A Delsarte–Yudin test of 2 mutually unbiased bases in dimension 9 as a ground state of exp(−r²) on ℂP⁸

N = 18 pure states of a system with 9 levels act as classical particles. Unit vectors x and y have the distance r = √(1 − |⟨x,y⟩|²). The energy E sums exp(−r²) over all 153 pairs, and E₀ is its minimum. The candidate is 2 of the 10 mutually unbiased bases that are known to exist here.

Bounds are rounded outwards (lower ones down, upper ones up). Unlike other decimals, differences from a bound (also as percentages) use its printed value.

A vector is orthogonal to the 8 others of its basis, and has squared overlap 1/9 with the 9 in other bases.

With t = |⟨x,y⟩|², a pair has f(t) = exp(t − 1). The zonal polynomials of ℂP⁸ are P₁ = (9t − 1)/8, P₂ = (55t² − 20t + 1)/36, P₃ = (286t³ − 198t² + 33t − 1)/120, … Decimals are calculated from unrounded values, and then rounded.
t | partners n | f | P₁ | P₂ | P₃
0 | 8 | 0.3678794 | −1/8 | 1/36 | −1/120
1/9 | 9 | 0.4111123 | 0 | −11/729 | 56/10935
So E/N = ½ Σ n f = 3.321523. The candidate's structure factors S_k = 1 + Σ n P_k are S₁ = 0, S₂ = 88/81, S₃ = 238/243, so it's a 1-design. Any configuration's S_k are sums of squares, and for h = Σ c_k P_k,
2E/N = 18c₀ − h(1) + Σ n (f − h) + Σ_(k≥1) c_k S_k.
A bound needs h ≤ f and c₁, c₂, … ≥ 0.

Interpolating f at its own 0, 1/9, 1/9 gives Newton coefficients 0.3678794, 0.3890956, 0.1981498, and h = 0.4130693 + 0.3903409 P₁ + 0.1296981 P₂. It proves E₀/N ≥ 3.25106, and misses the candidate by (c₂S₂)/2 ≈ 0.0705.

With S₁ = 0 the 17 partners have the mean t = 1/17, so Jensen's inequality suggests a tangent there. At t = 1/17, f = 0.3901685 and f′ = 0.3901685, so the tangent is h = 0.4105695 + 0.3468165 P₁. The slack f − h = (t − 1/17)² f⁽²⁾(ξ)/2 is nonnegative, like every derivative of f. Hence E₀/N ≥ (18c₀ − h(1))/2 ≈ (18 × 0.4105695 − 0.757386)/2, and
3.31643 ≤ E₀/N ≤ 3.32153.

These bounds differ by 0.00510, which is 2.7% of the 0.191 saved over random positions. Of the slack, 52.0% comes from t = 0 and 48.0% from t = 1/9. The candidate is not a ground state: numerical descent reaches a verified E/N ≤ 3.31644, which is below the candidate's E/N by 0.00508, or over 99% of the gap. So 3.31643 ≤ E₀/N ≤ 3.31644.